Raising a lower bound a few Pauli strings at a time: one C–C π bond and one C–H σ bond of isoxazole with its C5–H8 bond stretched to 1.80 Å, in a state of higher spin

Isoxazole (C₃H₃NO, SMILES c1cnoc1, with its heavy atoms numbered from the left), with its C5–H8 bond stretched from 1.07 to 1.80 Å. Bond lengths in Å: C1–C5 1.36. We keep 4 electrons in 4 localized RHF/6-31G orbitals, and freeze the other 32. Filled in the mean field: 1 = σ(C5–H8), 2 = π(C1–C5). Empty: 3 = π*(C1–C5), 4 = σ*(C5–H8).

Here we take a higher spin than the mean field has, and keep the same orbitals and geometry.

With 3 up and 1 down electron there are 16 determinants, which fit in 4 qubits. Qubits 1 and 2 say which orbital has no up electron, as 00, 10, 01 or 11 for orbitals 1 to 4, and qubits 3 and 4 say which holds the down electron. In Pauli strings, with rounded coefficients in millihartree and without its constant or any very small terms, H is defined as this sum:
−12 Z1 + 183 Z2 + 5 Z3 − 182 Z4 − 10 X1X2 − 44 Y1Y2 + 28 Z1Z2 − 6 Z1Z3 − 2 X2X4 − 6 Z2Z4 − 12 X3X4 + 12 Y3Y4 − 2 Z3Z4 + 2 X1X2Z3 − 2 X1Z2X3 − 16 Y1Y2Z3 − 2 Z1X2X3 − 2 Z1Z2Z3 + 8 X1X2Z4 − 4 X1Z2X4 + 5 Y1Y2Z4 − 4 Z1X2X4 + 8 Z1Z2Z4 − 2 X1X3Z4 + 2 X1Z3X4 − 2 Z1X3X4 + 16 Z1Y3Y4 − 2 Z1Z3Z4 + 4 X2X3Z4 − 4 X2Z3X4 − 8 Z2X3X4 − 5 Z2Y3Y4 + 8 Z2Z3Z4 + 50 X1X2X3X4 − 14 X1X2Y3Y4 − 42 X1X2Z3Z4 + 14 X1Z2X3Z4 − 14 X1Z2Z3X4 − 14 Y1Y2X3X4 + 91 Y1Y2Y3Y4 + 14 Z1X2X3Z4 − 14 Z1X2Z3X4 + 42 Z1Z2X3X4 − 82 Z1Z2Z3Z4

E₀ is the lowest eigenvalue of this H. Its energy is linear in the moments, the expectation values of Pauli strings. As H is real, we can take the state to be real, so that strings with an odd number of Y's have moment zero. Minimizing ⟨H⟩ over all values of the moments that meet a chosen set of necessary conditions is a semidefinite program, and gives a lower bound (the moment or sum-of-squares hierarchy, or bootstrap).

The conditions that we impose are:
- Box bounds: every moment is within ±1.
- The square O†O has ⟨O†O⟩ ≥ 0 for every real combination O of the operators in a chosen basis, so that their moment matrix ⟨A†B⟩ is positive semidefinite. The basis can hold 1 and any string, times i if it has an odd number of Y's. Products follow from X² = Y² = Z² = 1, XY = iZ, YZ = iX and ZX = iY. A moment enters the program when it first appears in H or in a condition, so a larger basis can bring new unknowns. So we test a candidate on the known part of its matrix, leaving out the operators whose products with it are new moments.

This H is small enough to diagonalize, so we do that first. To make a trial state, we take the main kets of the exact lowest state, and optimize and round their amplitudes. This trial state, which we don't normalize, gives an upper bound. Its kets give the qubits in order, with Z = 1 on 0 and Z = −1 on 1.
ψ = 100|0110⟩ + 23|1100⟩ − 15|1001⟩ − 7|1010⟩ − 6|0000⟩ − 6|0011⟩ + 3|1111⟩ + 2|0101⟩
Its energy is U ≈ −501.994. By the gap we mean U minus the lower bound, and by a gain or loss a rise or fall of the lower bound. We also use E₀ to judge our progress and decide when to stop.

We start with these operators in the basis:
Basis: 1
The bound is then −1001.

At each step we look for single operators or small groups that would rule out the current minimizer, and shortlist them, mainly by cheap estimates that use ψ. We try each candidate by solving again, and keep the one that raises the bound most per operator. Those that we show or work through are picked afterwards: the winner, and a sample that favours large gains and violations. Choices are made before rounding, and ties or very near ties are broken arbitrarily. Gains, losses and computed bounds follow from the rounded gaps, so a very small gain or loss shows as zero. Moments, matrix entries, weights and other diagnostics are each rounded from unrounded values, so they can disagree in the last digits, or show as zero when small. Numbers are computed in floating point unless they are called proved. Proved bounds are rounded outwards, and the windows between them come from the printed numbers. By the minimizer we mean the optimal moments, taken near their analytic centre if they aren't unique.

The dual solution is a certificate: it writes ⟨H⟩ as the bound plus nonnegative terms, such as weighted squares. A term's slack is its value in ψ, so the slacks add up to the gap and show where the bound, or ψ, falls short. In a tight certificate, an operator's square can therefore have a large weight only if the operator nearly annihilates ψ. A certificate's split into squares isn't unique, so squares that we quote in different places can come from different splits.

Step 1. The gap is 499. We try 23 candidates, and show 10.
Terms with most slack, taking at most one from each block: 91(1 + ⟨Y1Y2Y3Y4⟩) has 63; 44(1 − ⟨Y1Y2⟩) has 49.
(a) The minimizer has ⟨Y1Y2⟩ = 1 (−0.11 in ψ; coefficient −44 in ⟨H⟩, counting every term with this moment), ⟨Z1Z2X3X4⟩ = −1 (−0.04 in ψ; coefficient 42 in ⟨H⟩) and ⟨X1X2X3X4⟩ = −1 (−0.31 in ψ; coefficient 50 in ⟨H⟩). For O = Z1 + Z2X3X4 + iY1X2X3X4,
⟨O†O⟩ = 3 + 2⟨Z1Z2X3X4⟩ + 2⟨X1X2X3X4⟩ − 2⟨Y1Y2⟩ = 3.00 − 2.00 − 2.00 − 2.00 = −3.00, against 2.5 in ψ.
Adding Z1, Z2X3X4 and iY1X2X3X4 would constrain ⟨Y1Y2⟩, ⟨Z1Z2X3X4⟩, ⟨X1X2X3X4⟩, ⟨Z2X3X4⟩ and ⟨Z1⟩, whose box-bound terms have slack 49 + 40 + 35 + 8 + 2 = 134. They gain 84, though none of them helps alone.
(b) For O = Z1 + iX1Y2 + Z2X3X4,
⟨O†O⟩ = 3 − 2⟨Y1Y2⟩ + 2⟨Z1Z2X3X4⟩ + 2⟨X1X2X3X4⟩ = 3.00 − 2.00 − 2.00 − 2.00 = −3.00, against 2.5 in ψ.
Adding Z1, iX1Y2 and Z2X3X4 would constrain ⟨Y1Y2⟩, ⟨Z1Z2X3X4⟩, ⟨X1X2X3X4⟩, ⟨Z2X3X4⟩ and ⟨Z1⟩, whose box-bound terms have slack 49 + 40 + 35 + 8 + 2 = 134. They gain 82, though none of them helps alone.
Gains from other candidates: Z1, Y1Y2 and Z1Z2X3X4 → 82; Z1, Z2Z4 and Z1Z2Z4 → 12; Z1, Z2X3X4 and Z2Z3Z4 → 48; Z1, Z2X3X4 and Z1Z2X3X4 → 16; Z1, X1X2X3X4 and Z1Z2X3X4 → 84; Z3, X1Z2X4 and X1Z2Z3X4 → 8; X1X2, X1X2Z4 and Z1Z2Z4 → 26; Z2Z4, iX1Y2Z3 and iY1X2Z4 → 80.
We keep Z1, Z2X3X4 and iY1X2X3X4. The new certificate has Z1 in the square of iY1X2X3X4 + Z1 + 0.84 Z2X3X4 − 0.24, with weight 25, and its cross terms with Z1 supply all of the coefficient 50 of ⟨X1X2X3X4⟩ in ⟨H⟩.

In tables, O combines the new operators, and perhaps some already in the basis, so that its square has a negative average at the minimizer.

Step 2. The gap is 415. We try 51 candidates, and show 9.
The off-diagonal moments that lower the minimizer's energy most, relative to ψ, are ⟨Y1Y2Y3Y4⟩ = −1 (−0.31 in ψ; coefficient 91 in ⟨H⟩), ⟨X1X2Z3Z4⟩ = 1 (0.11 in ψ; coefficient −42 in ⟨H⟩), ⟨Y1Y2⟩ = 0.64 (−0.11 in ψ; coefficient −44 in ⟨H⟩) and ⟨X1X2Y3Y4⟩ = 1 (−0.25 in ψ; coefficient −14 in ⟨H⟩).
The minimizer has ⟨X1X2⟩ = 1 (−0.16 in ψ; coefficient −10 in ⟨H⟩), ⟨X3X4⟩ = 1 (0.08 in ψ; coefficient −12 in ⟨H⟩) and ⟨X1X2X3X4⟩ = −0.46. For O = Z1X3X4 − 0.8 Z1 − 0.8 iY1X2X3X4,
⟨O†O⟩ = 2.28 − 1.6⟨X3X4⟩ − 1.6⟨X1X2⟩ + 1.28⟨X1X2X3X4⟩ = 2.28 − 1.60 − 1.60 − 0.59 = −1.51, against 2.0 in ψ.
Adding Z1X3X4 would constrain ⟨X1X2⟩, ⟨X3X4⟩, ⟨Z1Z2⟩ and ⟨Z1X3X4⟩, whose box-bound terms have slack 12 + 11 + 3 + 2 = 28. It gains 10.
Other candidates:
add | O | ⟨O†O⟩ | in ψ | gain
iX1Y2, iX1Y2Z4, Z2Z3Z4 | iX1Y2Z4 + Z2Z3Z4 − 0.9 Z1 − 0.9 iX1Y2 | −6.6 | 0.11 | 144
Y1Y3 | iY1X2X3X4 − 0.7 Y1Y3 + 0.6 Z2X3X4 + 0.5 Z1 | −0.76 | 1.8 | 4
iX1Y4 | Z2X3X4 − 0.8 iX1Y4 + 0.6 | −0.52 | 1.3 | 4
iY1Z2X4 | Z1 − 0.7 iY1Z2X4 − 0.7 | −0.66 | 0.84 | 4
Z1Y3Y4 | Z1Y3Y4 + 0.9 Z2X3X4 + 0.9 | −2.2 | 0.82 | 54
Z2Z3Z4 | Z1 − Z2Z3Z4 − 1 | −2.8 | 1.0 | 24
iY1Z2X3Z4 | Z1 + 0.7 iY1Z2X3Z4 − 0.7 | −0.66 | 0.19 | 2
Z1Z2Z3Z4 | Z1 + Z1Z2Z3Z4 − 1 | −2.8 | 1.0 | 8
We keep Z1Y3Y4. To see why Z1Y3Y4 and Z2X3X4 go together, note that Z1Y3Y4|0110⟩ = −Z2X3X4|0110⟩. So this ket of ψ is annihilated by Z1Y3Y4 + Z2X3X4. Its square averages to 0 in ψ, against 1.0 for Z1Y3Y4 alone. The new certificate has Z1Y3Y4 in the square of Z1Y3Y4 + 0.73 Z2X3X4 + 0.37 iY1X2X3X4 + 0.11 Z1 + …, with weight 56, and its cross terms with Z1Y3Y4 supply all of the coefficient 12 of ⟨Y3Y4⟩ in ⟨H⟩.

Step 3. The gap is 361. We try 51 candidates, and show 9.
Terms with most slack: 91(1 + ⟨Y1Y2Y3Y4⟩) has 63; the square of Z1 + 0.97 iY1X2X3X4 + 0.71 Z2X3X4 + 0.58 Z1Y3Y4 + … with weight 27 has 39; 14(1 − ⟨X1X2Y3Y4⟩) has 17.
(a) The minimizer has ⟨Z3Z4⟩ = 1 (−0.89 in ψ), ⟨Z1Z2⟩ = −1 and ⟨Z1Z2Z3Z4⟩ = 0.99. For O = Z1X3X4 + Z1Y3Y4 + Z2X3X4,
⟨O†O⟩ = 3 − 2⟨Z3Z4⟩ + 2⟨Z1Z2⟩ − 2⟨Z1Z2Z3Z4⟩ = 3.00 − 2.00 − 2.00 − 1.98 = −2.98, against 1.0 in ψ.
Adding Z1X3X4 would constrain ⟨X1X2⟩, ⟨X3X4⟩, ⟨Z3Z4⟩, ⟨Z1Z2⟩ and ⟨Z1X3X4⟩, whose box-bound terms have slack 12 + 11 + 4 + 3 + 2 = 32. It gains 26.
(b) The minimizer has ⟨Z2Y3Y4⟩ = 1 (−0.01 in ψ; coefficient −5 in ⟨H⟩) and ⟨Z1X3X4⟩ = 1 (0.01 in ψ; coefficient −2 in ⟨H⟩). For O = Z1Z2 − Z1Y3Y4 − Z2X3X4,
⟨O†O⟩ = 3 − 2⟨Z2Y3Y4⟩ − 2⟨Z1X3X4⟩ − 2⟨Z1Z2Z3Z4⟩ = 3.00 − 2.00 − 2.00 − 1.98 = −2.98, against 1.0 in ψ.
Adding Z1Z2 would constrain ⟨Z2⟩, ⟨Z2Y3Y4⟩, ⟨Z1Z2⟩ and ⟨Z1X3X4⟩, whose box-bound terms have slack 12 + 5 + 3 + 2 = 22. It gains 53.
Gains from other candidates: Z2 → 48; iX1Y2 → 8; iY1X2, Z1Z2 and Z1X3X4 → 102; iX1Y3 → 19; Y1X2X3Y4 → 40; Y1X2Y3X4 → 10; Y1Y2X3X4 → 50.
We keep Z1Z2. Note that Z1Z2|0110⟩ = −Z1|0110⟩. So this ket of ψ is annihilated by Z1Z2 + Z1. Its square averages to 0.13 in ψ, against 1.0 for Z1Z2 alone. The new certificate has Z1Z2 in the square of Z1Z2 + 0.9 Z1 + 0.18 iY1X2X3X4 − 0.025 Z1Y3Y4 + …, with weight 101, and its cross terms with Z1Z2 supply all of the coefficient −5 of ⟨Z2Y3Y4⟩ in ⟨H⟩.

Step 4. The gap is 308. We try 50 candidates, and show 9.
(a) The minimizer has ⟨X1X2Y3Y4⟩ = 1 (−0.25 in ψ; coefficient −14 in ⟨H⟩), ⟨Y1Y2Y3Y4⟩ = −1 (−0.31 in ψ; coefficient 91 in ⟨H⟩) and ⟨Z1Z2⟩ = −0.86. For O = Z1Z2 − X1X2Y3Y4 + 1,
⟨O†O⟩ = 3 + 2⟨Y1Y2Y3Y4⟩ + 2⟨Z1Z2⟩ − 2⟨X1X2Y3Y4⟩ = 3.00 − 2.00 − 1.72 − 2.00 = −2.72, against 1.1 in ψ.
Adding X1X2Y3Y4 would constrain ⟨Y1Y2Y3Y4⟩, ⟨X1X2Y3Y4⟩ and ⟨Z1Z3Z4⟩, whose box-bound terms have slack 63 + 17 + 4 = 84. It gains 83.
(b) The minimizer has ⟨X1X2Z3⟩ = −1 (0.10 in ψ; coefficient 2 in ⟨H⟩), ⟨Y1Y2Z4⟩ = −1 (−0.10 in ψ; coefficient 5 in ⟨H⟩) and ⟨Z1Z2Z3Z4⟩ = 0.83. For O = Y1X2X3Y4 − 0.9 Z1Y3Y4 − 0.9 Z2X3X4,
⟨O†O⟩ = 2.62 + 1.8⟨X1X2Z3⟩ + 1.8⟨Y1Y2Z4⟩ − 1.62⟨Z1Z2Z3Z4⟩ = 2.62 − 1.80 − 1.80 − 1.34 = −2.32, against 1.0 in ψ.
Adding Y1X2X3Y4 would bring in the new moments ⟨X1Y2X3Y4⟩ and ⟨Y1X2X3Y4⟩, and constrain ⟨Z4⟩, ⟨Y1Y2Z4⟩ and ⟨X1X2Z3⟩, whose box-bound terms have slack 9 + 4 + 2 = 15. It gains 10.
Gains from other candidates: Z3 → 12; X1X2Z3 → 17; iZ1X3Y4 → 14; Z1Z3Z4 → 16; iX1Y2Y3Y4 → 55; iY1X2Z3Z4 → 23; Y1Y2Y3Y4 → 44.
We keep X1X2Y3Y4.

Step 5. The gap is 224.6. We try 50 candidates, and show 9.
Off the diagonal, the energy is lowered most by ⟨Z1Z2X3X4⟩ = −0.66 (−0.04 in ψ; coefficient 42 in ⟨H⟩), ⟨X1X2Z3Z4⟩ = 0.60 (0.11 in ψ; coefficient −42 in ⟨H⟩), ⟨Y1Y2X3X4⟩ = 1 (−0.25 in ψ; coefficient −14 in ⟨H⟩) and ⟨Y1Y2Y3Y4⟩ = −0.49 (−0.31 in ψ; coefficient 91 in ⟨H⟩).
add | O | ⟨O†O⟩ | in ψ | gain
Y3Y4 | Z2X3X4 − 0.9 Y3Y4 + 0.9 Z1Y3Y4 | −1.9 | 1.0 | 27.1
Z1Z2Z4 | Z1 + Z1Z2 − Z1Z2Z4 | −2.7 | 1.2 | 29.9
X2Z3X4 | X2Z3X4 − 0.8 Z1 + 0.8 Z1Y3Y4 | −1.5 | 1.8 | 17.4
iX1X2Y3X4 | iX1X2Y3X4 − 0.8 X1X2Y3Y4 − 0.8 iY1X2X3X4 | −1.6 | 1.1 | 24.0
iX1Y2X3X4 | iX1Y2X3X4 + 0.7 Z1 + 0.7 X1X2Y3Y4 + 0.7 iY1X2X3X4 | −2.3 | 1.5 | 22.0
X1Y2Y3X4 | Z1Y3Y4 + Z2X3X4 + X1Y2Y3X4 | −2.8 | 1.0 | 8.2
X1Z2X3Z4 | X1Z2X3Z4 − 0.9 Z1 + 0.6 Z1Y3Y4 + 1.4 | −1.4 | 0.78 | 11.1
Y1X2X3Y4 | Z1Y3Y4 + Z2X3X4 − Y1X2X3Y4 | −2.8 | 1.0 | 20.1
iY1Z2Z3X4 | iY1Z2Z3X4 − 0.8 Z1 + 0.8 Z1Y3Y4 | −1.5 | 1.5 | 24.7
We keep Z1Z2Z4. Note that Z1Z2Z4|0110⟩ = Z1Z2|0110⟩. So this ket of ψ is annihilated by Z1Z2Z4 − Z1Z2. Its square averages to 0.10 in ψ, against 1.0 for Z1Z2Z4 alone. The new certificate has Z1Z2Z4 in the square of Z1Z2 − 0.97 Z1Z2Z4 − 0.26 X1X2Y3Y4 − 0.16 Z2X3X4 + …, with weight 94.

Step 6. The gap is 194.7. We try 51 candidates, and show 14.
(a) The minimizer has ⟨Z2Z3Z4⟩ = −1 (0.85 in ψ), ⟨Z1⟩ = 0.78 and ⟨Z1Z2Z3Z4⟩ = 0.91. For O = Z1Y3Y4 − Z1Z2X3X4 + 0.9 Z2X3X4,
⟨O†O⟩ = 2.81 + 2⟨Z2Z3Z4⟩ − 1.8⟨Z1Z2Z3Z4⟩ − 1.8⟨Z1⟩ = 2.81 − 2.00 − 1.64 − 1.40 = −2.23, against 1.2 in ψ.
Adding Z1Z2X3X4 would bring in the new moment ⟨Y1Y2Z3Z4⟩, and constrain ⟨Z2Z3Z4⟩ and ⟨X3X4⟩, whose box-bound terms have slack 15 + 11 = 26. It gains 31.7.
(b) The minimizer has ⟨Z3⟩ = −1 and ⟨Z2Z4⟩ = −0.96. For O = Z1 + Z1Z2Z4 + Z1Z2Z3Z4,
⟨O†O⟩ = 3 + 2⟨Z2Z4⟩ + 2⟨Z2Z3Z4⟩ + 2⟨Z3⟩ = 3.00 − 1.92 − 2.00 − 2.00 = −2.92, against 1.0 in ψ.
Adding Z1Z2Z3Z4 would constrain ⟨Y1Y2X3X4⟩, ⟨Z2Z3Z4⟩, ⟨Z3Z4⟩ and ⟨Z3⟩, whose box-bound terms have slack 17 + 15 + 4 + 1 = 37. It gains 21.6.
Gains from other candidates: Z3 → 12.3; Z2Z3 → 9.1; Y3Y4 → 31.5; Z3Z4 → 9.7; iX1Y2Z3 → 15.4; iY1X2Z4 → 7.9; iY1X3Z4 → 14.1; iY2Z3X4 → 10.3; Z2Z3Z4 → 28.3; iX1Y2X3X4 → 23.6; X1Y2Y3X4, Y1X2X3Y4 and Y1Y2X3X4 → 43.7; iZ1Z2X3Y4 → 18.2.
We keep Z1Z2X3X4.

Step 7. The gap is 163.0. We try 50 candidates, and show 7.
Terms with most slack: 14(1 − ⟨Y1Y2X3X4⟩) has 17; 16(1 − ⟨Y1Y2Z3⟩) has 14; 14(1 − ⟨X1Z2Z3X4⟩) has 13.
(a) The minimizer has ⟨Y1Y2X3X4⟩ = 1 (−0.25 in ψ; coefficient −14 in ⟨H⟩), ⟨Z1Z2⟩ = −0.88 and ⟨X1X2X3X4⟩ = −0.34. For O = Y1Y2X3X4 − 0.9 Z1Z2 − 1.2,
⟨O†O⟩ = 3.25 + 1.8⟨X1X2X3X4⟩ − 2.4⟨Y1Y2X3X4⟩ + 2.16⟨Z1Z2⟩ = 3.25 − 0.61 − 2.40 − 1.90 = −1.66, against 1.4 in ψ.
Adding Y1Y2X3X4 would constrain ⟨Y1Y2X3X4⟩ and ⟨X1X2⟩, whose box-bound terms have slack 17 + 12 = 29. It gains 36.2.
(b) The minimizer has ⟨X1Z2Z3X4⟩ = 1 (0.06 in ψ; coefficient −14 in ⟨H⟩), ⟨Z1X2Z3X4⟩ = 1 (0.17 in ψ; coefficient −14 in ⟨H⟩) and ⟨Y1Y2⟩ = −0.23. For O = Z1Y2Y3 − 0.8 Z2X3X4 + 0.8 iY1X2X3X4,
⟨O†O⟩ = 2.28 − 1.6⟨Z1X2Z3X4⟩ − 1.6⟨X1Z2Z3X4⟩ + 1.28⟨Y1Y2⟩ = 2.28 − 1.60 − 1.60 − 0.29 = −1.21, against 1.8 in ψ.
Adding Z1Y2Y3 would bring in 4 new moments, and constrain ⟨X1Z2Z3X4⟩, ⟨Z1X2Z3X4⟩ and ⟨X2Z3X4⟩, whose box-bound terms have slack 13 + 12 + 4 = 29. It gains 11.1.
Gains from other candidates: Z2 and iZ1Y2X3Z4 → 26.6; iY1X2 → 16.4; iY1X3Z4 → 14.0; iX1Y2X3X4 → 24.0; Y1X2X3Y4 → 16.8.
We keep Y1Y2X3X4. Note that Y1Y2X3X4|0110⟩ = −iY1X2X3X4|0110⟩. So this ket of ψ is annihilated by Y1Y2X3X4 + iY1X2X3X4. Its square averages to 0.13 in ψ, against 1.0 for Y1Y2X3X4 alone. The new certificate has Y1Y2X3X4 in the square of Y1Y2X3X4 + 0.84 iY1X2X3X4 − 0.53 Z1Z2 − 0.13 + …, with weight 54, and its cross terms with Y1Y2X3X4 supply all of the coefficient −14 of ⟨Y1Y2X3X4⟩ in ⟨H⟩.

Step 8. The gap is 126.8. We try 51 candidates, and show 7.
(a) The minimizer has ⟨Z1Z3⟩ = 1 (−0.98 in ψ), ⟨Z2⟩ = −0.89 and ⟨Z1Z2Z3⟩ = 1. For O = iX1X2Y3X4 − iY1X2X3X4 − Y1Y2X3X4,
⟨O†O⟩ = 3 − 2⟨Z1Z3⟩ − 2⟨Z1Z2Z3⟩ + 2⟨Z2⟩ = 3.00 − 2.00 − 2.00 − 1.78 = −2.78, against 1.2 in ψ.
Adding iX1X2Y3X4 would bring in the new moment ⟨Y1X2Y3X4⟩, and constrain ⟨Y1Y2Z3⟩ and ⟨Z1Z3⟩, whose box-bound terms have slack 14 + 12 = 26. It gains 28.7.
(b) The minimizer has ⟨X1X2Z4⟩ = −1 (−0.15 in ψ; coefficient 8 in ⟨H⟩), ⟨X1X2⟩ = 0.31 (−0.16 in ψ; coefficient −10 in ⟨H⟩) and ⟨Z4⟩ = 0.94. For O = iZ1Z2X3Y4 + 0.8 Y1Y2X3X4 + 0.8 Z1Z2X3X4,
⟨O†O⟩ = 2.28 + 1.6⟨X1X2Z4⟩ − 1.6⟨Z4⟩ − 1.28⟨X1X2⟩ = 2.28 − 1.60 − 1.50 − 0.40 = −1.22, against 0.74 in ψ.
Adding iZ1Z2X3Y4 would bring in the new moments ⟨Z1Z4⟩ and ⟨Z2Z3⟩, and constrain ⟨Y1Y2Z3⟩ and ⟨X1X2Z4⟩, whose box-bound terms have slack 14 + 7 = 21. It gains 23.3.
Gains from other candidates: Z1Z2Z3 → 4.7; iZ2X3Y4 → 7.7; X1Y2Y3X4 → 17.6; Y1X2X3Y4 → 18.3; iY1Z2Z3X4 → 23.6.
We keep iX1X2Y3X4. Note that iX1X2Y3X4|0110⟩ = X1X2Y3Y4|0110⟩. So this ket of ψ is annihilated by iX1X2Y3X4 − X1X2Y3Y4. Its square averages to 0.10 in ψ, against 1.0 for iX1X2Y3X4 alone. The new certificate has iX1X2Y3X4 in the square of iX1X2Y3X4 − 0.81 X1X2Y3Y4 + 0.59 Z1Z2Z4 − 0.2 Z1Z2X3X4 + …, with weight 40, and its cross terms with iX1X2Y3X4 supply all of the coefficient −16 of ⟨Y1Y2Z3⟩ in ⟨H⟩.

Step 9. The gap is 98.1. We try 50 candidates, and show 8.
Terms with most slack: 14(1 − ⟨X1Z2Z3X4⟩) has 13; 14(1 + ⟨Z1X2X3Z4⟩) has 13.
Off the diagonal, the energy is lowered most by ⟨Z1Z2X3X4⟩ = −0.42 (−0.04 in ψ; coefficient 42 in ⟨H⟩), ⟨X1Z2Z3X4⟩ = 1 (0.06 in ψ; coefficient −14 in ⟨H⟩), ⟨Z1X2X3Z4⟩ = −1 (−0.09 in ψ; coefficient 14 in ⟨H⟩) and ⟨Z1X2Z3X4⟩ = 1 (0.17 in ψ; coefficient −14 in ⟨H⟩).
add | O | ⟨O†O⟩ | in ψ | gain
iY1X3 | Z1Z2 − iY1X3 − Z1Z2Z4 | −2.8 | 1.0 | 22.9
iY1X3, Y1Y3, Y1Z3Y4 | iY1X3 + Y1Y3 − iX1X2Y3X4 − 0.9 iY1X2X3X4 + 0.5 Y1Z3Y4 | −8.2 | 0.45 | 63.3
iY2X3 | Z1Z2 − iY2X3 − Z1Z2Z4 | −2.8 | 1.1 | 23.7
iY1X3Z4 | Z1Z2 − Z1Z2Z4 + iY1X3Z4 | −2.8 | 1.0 | 18.7
iY1Z3X4 | iY1Z3X4 + iX1X2Y3X4 − X1X2Y3Y4 | −2.8 | 1.1 | 22.8
iY2X3Z4 | Z1Z2 − Z1Z2Z4 + iY2X3Z4 | −2.8 | 1.1 | 23.9
iY2Z3X4 | iY2Z3X4 + iX1X2Y3X4 − X1X2Y3Y4 | −2.8 | 1.0 | 14.9
iZ1Z2X3Y4 | Y1Y2X3X4 + 0.7 iY1X2X3X4 + 0.7 iZ1Z2X3Y4 | −0.69 | 0.47 | 9.2
We keep iY2X3Z4. The new certificate has iY2X3Z4 in the square of iX1X2Y3X4 − 0.87 Z1 − 0.76 Z1Z2 − 0.44 iY2X3Z4 + …, with weight 21, and its cross terms with iY2X3Z4 supply all of the coefficient 14 of ⟨Z1X2X3Z4⟩ in ⟨H⟩.

Step 10. The gap is 74.2. We try 50 candidates, and show 10.
add | O | ⟨O†O⟩ | in ψ | gain
X1X2 | X1X2 − 0.8 Z1Z2Z4 − 0.8 iY2X3Z4 | −1.2 | 1.3 | 14.6
iY1X3 | Z1Z2 − iY1X3 − Z1Z2Z4 | −2.8 | 1.0 | 29.4
Y1Y3 | Y1Y3 − 0.9 iX1X2Y3X4 − 0.9 iY1X2X3X4 | −1.9 | 1.0 | 8.1
Y2Y3 | Y2Y3 − 0.6 iY2X3Z4 − 0.6 Z2X3X4 − 0.6 iX1X2Y3X4 | −1.5 | 3.1 | 11.4
iX3Y4 | iX3Y4 + X1X2Y3Y4 − Y1Y2X3X4 | −2.7 | 1.0 | 9.6
iY1X3Z4 | Z1Z2 − Z1Z2Z4 + iY1X3Z4 | −2.8 | 1.0 | 22.5
iY2Z3X4 | iY2Z3X4 + iX1X2Y3X4 − X1X2Y3Y4 | −2.8 | 1.0 | 21.4
Y2Z3Y4 | Y2Z3Y4 − iX1X2Y3X4 + X1X2Y3Y4 | −2.8 | 1.0 | 14.0
Z1X2Z3X4 | Z1X2Z3X4 − 0.8 Z1 + 0.8 Z1Y3Y4 | −1.5 | 1.9 | 13.6
Z1Z2Z3Z4 | Z1Z2 − Z1Z2Z4 − Z1Z2Z3Z4 | −2.8 | 1.2 | 8.9
We keep iY1X3. The new certificate has iY1X3 in the square of X1X2Y3Y4 + 0.61 Z2X3X4 + 0.59 iY1X3 − 0.53 iX1X2Y3X4 + …, with weight 22, and its cross terms with iY1X3 supply all of the coefficient −14 of ⟨Z1X2Z3X4⟩ in ⟨H⟩.

Step 11. The gap is 44.8. We try 50 candidates, and show 11.
Terms with most slack: the square of iX1X2Y3X4 − 0.93 Z1 − 0.76 Y1Y2X3X4 − 0.37 X1X2Y3Y4 + … with weight 11 has 7; 8.0(1 + ⟨X1X2Z4⟩) has 7.
(a) The minimizer has ⟨X2X3Z4⟩ = −1 (−0.13 in ψ; coefficient 4 in ⟨H⟩) and ⟨Z2⟩ = −0.87. For O = Z2 + 0.8 iY2X3Z4 + 0.7,
⟨O†O⟩ = 2.13 + 1.6⟨X2X3Z4⟩ + 1.4⟨Z2⟩ = 2.13 − 1.60 − 1.22 = −0.69, against 0.61 in ψ.
Adding Z2 would bring in the new moments ⟨Z1Z4⟩, ⟨X1Y2Y3X4⟩ and ⟨Z1Z2Y3Y4⟩, and constrain ⟨X2X3Z4⟩, whose box-bound term has slack 3.5. It gains 5.2.
(b) The minimizer has ⟨X1X2Z4⟩ = −1 (−0.15 in ψ; coefficient 8 in ⟨H⟩), ⟨Z4⟩ = 0.88 and ⟨X1X2⟩ = −0.04. For O = Y1Y2X3X4 + iZ1Z2X3Y4 + 0.6 iY1X2X3X4 + 0.6 Z1Z2X3X4,
⟨O†O⟩ = 2.72 + 2⟨X1X2Z4⟩ + 1.2⟨Z2⟩ − 1.2⟨X1X2⟩ − 1.2⟨Z4⟩ = 2.72 − 2.00 − 1.04 + 0.05 − 1.06 = −1.33, against 0.36 in ψ.
Adding iZ1Z2X3Y4 would bring in the new moments ⟨Z1Z4⟩ and ⟨Z2Z3⟩, and constrain ⟨X1X2Z4⟩ and ⟨Z1X2X4⟩, whose box-bound terms have slack 6.8 + 4.2 = 11.0. It gains 15.5.
Gains from other candidates: Y1Y2 and iY1Z2Z3X4 → 16.9; X1X3 → 9.9; Y1Y3 → 12.4; Y1Y4 → 10.1; iZ1X3Y4 → 14.9; Z2Y3Y4 → 12.7; X1X2X3X4 → 13.3; Y1X2Y3X4 → 11.4; Z1Z2Z3Z4 → 8.1.
We keep iZ1Z2X3Y4.

Step 12. The gap is 29.33. We try 50 candidates, and show 7.
Terms with most slack: the square of X1X2Y3Y4 − 0.99 Z1Z2X3X4 − 0.83 iZ1Z2X3Y4 − 0.77 Z1Z2 + … with weight 13 has 5; 4.0(1 − ⟨X2Z3X4⟩) has 3.8.
Off the diagonal, the energy is lowered most by ⟨Z1Z2X3X4⟩ = −0.44 (−0.04 in ψ; coefficient 42 in ⟨H⟩), ⟨Y1Y2Y3Y4⟩ = −0.37 (−0.31 in ψ; coefficient 91 in ⟨H⟩) and ⟨X1X2Z3Z4⟩ = 0.23 (0.11 in ψ; coefficient −42 in ⟨H⟩).
add | O | ⟨O†O⟩ | in ψ | gain
iX3Y4 | X1X2Y3Y4 + 0.8 iX3Y4 − 0.7 iX1X2Y3X4 | −1.0 | 0.84 | 9.14
iZ1Y2X3 | Z1Z2Z4 + 0.7 Z1 + 0.7 iZ1Y2X3 | −0.66 | 0.42 | 4.51
iY1X3Z4 | iY1X3Z4 − 0.8 Z1 + 0.8 Z1Y3Y4 | −1.5 | 1.5 | 3.77
Y1Y2Y3Y4 | Y1Y2X3X4 − 0.9 X1X2Y3Y4 + 0.9 Y1Y2Y3Y4 | −1.8 | 1.0 | 7.17
iZ1Y2X3Z4 | Z1Z2 + 0.8 iZ1Y2X3Z4 + 0.7 Z1 | −0.70 | 0.61 | 4.66
iZ1Z2Y3X4 | Z1Z2X3X4 + iZ1Z2X3Y4 − iZ1Z2Y3X4 | −2.8 | 1.2 | 13.55
Z1Z2Z3Z4 | Z1Z2 − Z1Z2Z4 − Z1Z2Z3Z4 | −2.8 | 1.2 | 7.47
We keep iZ1Z2Y3X4.

Step 13. The gap is 15.78. We try 50 candidates, and show 9.
Off the diagonal, the energy is lowered most by ⟨Z1Z2X3X4⟩ = −0.24 (−0.04 in ψ; coefficient 42 in ⟨H⟩), ⟨X2Z3X4⟩ = 1 (0.05 in ψ; coefficient −4 in ⟨H⟩), ⟨X2X3Z4⟩ = −1 (−0.13 in ψ; coefficient 4 in ⟨H⟩) and ⟨X1X2Z3Z4⟩ = 0.17 (0.11 in ψ; coefficient −42 in ⟨H⟩).
add | O | ⟨O†O⟩ | in ψ | gain
Z2, iY2Z3X4 | Z2 + 0.7 iY2X3Z4 − 0.7 iY2Z3X4 | −1.0 | 1.7 | 9.50
Y1Y4 | iY1X2X3X4 + 0.7 Y1Y4 + 0.7 Y1Y2X3X4 | −0.71 | 0.49 | 4.83
iZ1Y2X3 | iZ1Y2X3 + iZ1Z2Y3X4 + 0.7 Z1Z2Z4 − 0.6 Z2X3X4 | −2.1 | 1.4 | 6.31
Z1Y2Y3 | Z1Y2Y3 − Y1Y2X3X4 + 0.7 X1X2Y3Y4 − 0.7 Z1Z2X3X4 | −1.8 | 1.6 | 6.48
iY1Z3X4 | iY1Z3X4 + 0.7 Z1 − 0.7 Z1Y3Y4 | −1.0 | 1.3 | 3.21
X2X3Z4 | X2X3Z4 + 0.8 X1X2Y3Y4 + 0.8 | −1.2 | 1.7 | 5.94
Z2Y3Y4 | Z2Y3Y4 − 0.8 iY2X3Z4 + 0.7 iZ1Z2X3Y4 | −1.0 | 0.73 | 4.65
Z1X2Z3X4 | Z1X2Z3X4 − 0.7 Z1 + 0.7 Z1Y3Y4 | −1.0 | 1.7 | 7.16
Z1Y2Z3Y4 | Z1Y2Z3Y4 + 0.7 Z1Z2Z4 + 0.7 iZ1Z2Y3X4 | −1.0 | 1.7 | 7.42
We keep Z1Y2Z3Y4.

Step 14. The gap is 8.36. We try 50 candidates, and show 9.
Off the diagonal, the energy is lowered most by ⟨Z1Z2X3X4⟩ = −0.23 (−0.04 in ψ; coefficient 42 in ⟨H⟩), ⟨Y1Y2Z3⟩ = 0.33 (0.15 in ψ; coefficient −16 in ⟨H⟩), ⟨X1X2Z3Z4⟩ = 0.17 (0.11 in ψ; coefficient −42 in ⟨H⟩) and ⟨X1Z3X4⟩ = −1 (−0.04 in ψ; coefficient 2 in ⟨H⟩).
add | O | ⟨O†O⟩ | in ψ | gain
Y1Y2Z3 | iX1X2Y3X4 − 0.8 Y1Y2X3X4 − 0.7 Z1Z2X3X4 + 0.6 iZ1Z2Y3X4 − 0.4 Z1 − 0.4 Y1Y2Z3 | −0.14 | 0.16 | 2.13
iY1Z2X3 | iY1Z2X3 − 0.7 Z1Z2Z4 − 0.7 iZ1Z2Y3X4 | −0.95 | 1.3 | 3.68
Y1Y2Z4 | Y1Y2Z4 + Z1Y2Z3Y4 + 0.7 iZ1Z2Y3X4 − 0.5 Z1Z2X3X4 | −0.39 | 1.5 | 2.17
Y1Z2Y4 | Z1Z2X3X4 − 0.8 Y1Z2Y4 − 0.6 iZ1Z2Y3X4 | −0.56 | 0.31 | 1.50
iY1X3Z4 | iY1X3Z4 − 0.7 Z1 + 0.7 Z1Y3Y4 | −0.95 | 1.3 | 3.03
iY1Z3X4 | iY1Z3X4 + 0.7 Z1 − 0.7 Z1Y3Y4 | −0.95 | 1.3 | 3.18
X2X3Z4 | X1X2Y3Y4 + 0.7 X2X3Z4 − 0.7 iX1X2Y3X4 | −0.72 | 0.60 | 2.94
X1X2Z3Z4 | Z1 + 0.9 Z1Z2 + 0.7 Z1Z2X3X4 + 0.5 X1X2Z3Z4 + 0.5 iZ1Z2X3Y4 − 0.3 iX1X2Y3X4 | −0.16 | 0.051 | 2.00
iX1Y2Y3Y4 | iX1Y2Y3Y4 + 0.7 iY2X3Z4 − 0.7 iX1X2Y3X4 | −0.70 | 0.55 | 4.48
We keep iX1Y2Y3Y4.

Step 15. The gap is 3.88. We try 51 candidates, and show 13.
Terms with most slack: 2.0(1 − ⟨X1X3Z4⟩) has 1.2; the square of iY1X2X3X4 + 0.77 Y1Y2X3X4 + 0.43 Z1 − 0.43 iZ1Z2Y3X4 + … with weight 24 has 1.2.
(a) The minimizer has ⟨X1X3Z4⟩ = 1 (0.41 in ψ; coefficient −2 in ⟨H⟩) and ⟨Z1Z2⟩ = −0.90. For O = iY1Y2Y3X4 − 0.7 iX1X2Y3X4 + 0.7 Z1Y2Z3Y4,
⟨O†O⟩ = 1.98 + 1.4⟨Z1Z2⟩ − 1.4⟨X1X3Z4⟩ = 1.98 − 1.26 − 1.40 = −0.68, against 0.16 in ψ.
Adding iY1Y2Y3X4 would bring in the new moments ⟨Y1Z3Y4⟩ and ⟨X1Y2Y3X4⟩. It gains 2.13.
(b) The minimizer has ⟨Z1⟩ = 0.83. For O = Z2X3X4 + 0.8 iX1Z2Y4 − 0.6 Z1Z2X3X4,
⟨O†O⟩ = 2 − 1.6⟨X1X3Z4⟩ − 1.2⟨Z1⟩ = 2.00 − 1.60 − 1.00 = −0.60, against 0.32 in ψ.
Adding iX1Z2Y4 would bring in 4 new moments. It gains 1.89.
Gains from other candidates: iY1X2 → 0.74; iY2X3 → 1.50; Y2Y3 → 0.81; iY2X4 → 0.76; X1X2Z3 → 0.54; X1X3Z4 → 1.48; iY1X3Z4 → 1.70; iY2Z3X4 → 1.86; X1X2X3X4 → 0.75; iY1Z2X3Z4 → 1.60; Y1Z2Z3Y4 → 1.47.
We keep iY1Y2Y3X4. The new certificate has iY1Y2Y3X4 in the square of iZ1Z2Y3X4 − 0.8 iX1X2Y3X4 + 0.73 Z1Y3Y4 + 0.64 iY1Y2Y3X4 + 0.28 Z1Y2Z3Y4 + …, with weight 5.7, and its cross terms with iY1Y2Y3X4 supply all of the coefficient −2 of ⟨X1X3Z4⟩ in ⟨H⟩.

With 17 operators added, the bound is −503.747 and the gap is 1.753. We stop here to keep the program small.

Putting every allowed operator into the basis would leave a gap of 0.036.

A cheaper search takes the candidate with the highest score per operator at each step, without trying the others. Let −v be the lowest eigenvalue that the candidate's block would have at the minimizer, and s the average in ψ of that eigenvector's square. From the same start, each score picks up to 13 operators, and stops sooner if it finds no candidate that fits. These are its picks, and the gap after each:
By the violation v: Z1, Z3 and Z1Z3 → 489; Z2Z4 → 475; Z4 → 451; X2X4 → 430; iZ1X3Y4 → 369; X1X2Z3 → 319; iX3Y4 → 286.4; Y1Y2 → 239.0; iY1X2Z4 → 177.2; X1Z2X3 → 169.8; iX1Y2Z4 → 131.0.
By the relative violation v/(v + s): Z1 and iY1Z2X3Z4 → 491; Z2 → 487; X1X3Z4 → 486; iY1Z2X3 → 483; Y1Z2Y3 → 479; Z2Z3Z4 → 463; Z1Z2Z3Z4 → 459; X1X2X3X4 → 368; Y1Y2Y3Y4 → 362; iX1X2X3Y4 → 337; X1Y2Y3X4 → 321; iX1Y2Y3Y4 → 303.
By their product v²/(v + s): X1X2, X1X2Z4 and Z1Z2Z4 → 473; Z3Z4 → 465; Y1Y2Z3 → 383; iY1Y2X3Y4 → 298.8; Y1X2X3Y4 → 279.1; iY1X2Z4 → 246.4; Y1Y2X3X4 → 155.1; iY1X2Z3Z4 → 138.3; Z1Y2Y4 → 123.9; Z1Z2Z3Z4 → 84.4; iY1X3 → 65.3.
The search above left 29.33 after 13 operators.

For a proof in whole numbers, we take the conditions that we chose, and leave out operators or split blocks wherever that loses little. We then search for whole numbers near their sum-of-squares certificate for 20⟨H⟩, by lattice reduction and simulated annealing, having found nothing good enough for 10⟨H⟩. Each Gram matrix W below is given by its lower triangle. It is positive semidefinite, since in Gaussian elimination every pivot is positive, and so Σ W_AB ⟨A†B⟩ ≥ 0.

X1X2Y3Y4: 1981
Z1Z2: −1090 1896
Z1Y3Y4: 171 −50 1039
Z1Z2Z4: 428 −926 473 826
Z2X3X4: 337 −20 753 306 804
iY1X2X3X4: 44 −47 455 0 451 619
iX1X2Y3X4: −831 217 −315 −163 −229 −46 529
iX1Y2Y3Y4: −899 492 152 −98 −37 82 304 491
Y1Y2X3X4: 15 −185 385 103 372 502 −20 64 480
Z1: 36 429 363 −119 492 315 −98 17 223 460
iZ1Z2Y3X4: −23 −110 363 243 14 11 −163 140 18 −114 378
1: −140 216 160 98 4 −170 −54 121 −140 −37 171 221
iZ1Z2X3Y4: 234 −311 −17 56 12 109 −40 −108 80 −37 −20 −115 109
iY1X3: 109 −20 211 140 85 −20 −140 11 −12 0 153 111 −32 92
Z1Z2X3X4: −40 −176 −80 16 −83 33 74 9 26 −84 −8 −72 63 −40 65
iY1Y2Y3X4: 18 42 59 0 −9 −17 −64 12 −42 0 74 23 2 26 2 48
iY2X3Z4: −13 140 74 −20 63 0 −40 20 0 62 16 49 −40 27 −38 0 26
Z1Y2Z3Y4: 47 −65 56 40 22 31 −36 −7 19 0 40 −11 21 10 12 20 −7 15
Pivots: 1981, 1296, 1023, 159, 221, 28, 29, 14, 23, 2.6, 0.82, 0.38, 2.3, 0.09, 0.22, 0.10, 0.08, 0.14

Subtract the averages of all these from 20⟨H⟩. For example, these coefficients of 20⟨H⟩ split as follows:
⟨Y1Y2⟩: −880 = −880 (Gram matrices)
⟨Y1Y2Z3⟩: −320 = −320 (Gram matrices)
⟨X1X2X3X4⟩: 1000 = 1000 (Gram matrices)
⟨X1X2Y3Y4⟩: −280 = −280 (Gram matrices)
⟨X1X2Z3Z4⟩: −840 = −840 (Gram matrices)
⟨X1Z2X3Z4⟩: 280 = 280 (Gram matrices)
⟨Y1Y2X3X4⟩: −280 = −280 (Gram matrices)
⟨Y1Y2Y3Y4⟩: 1820 = 1820 (Gram matrices)
⟨Z1X2Z3X4⟩: −280 = −280 (Gram matrices)
Every moment cancels, and the remainder is −10079.
So E₀ ≥ −10079/20. The computed bound was −503.747, so this shorter proof gives up 0.203.

With the trial state, we have proved −503.950 ≤ E₀ ≤ −501.994, a window of 1.956. Our earlier diagonalization gave E₀ ≈ −502.030, so the lower bound is off by 1.920 and the upper by 0.036.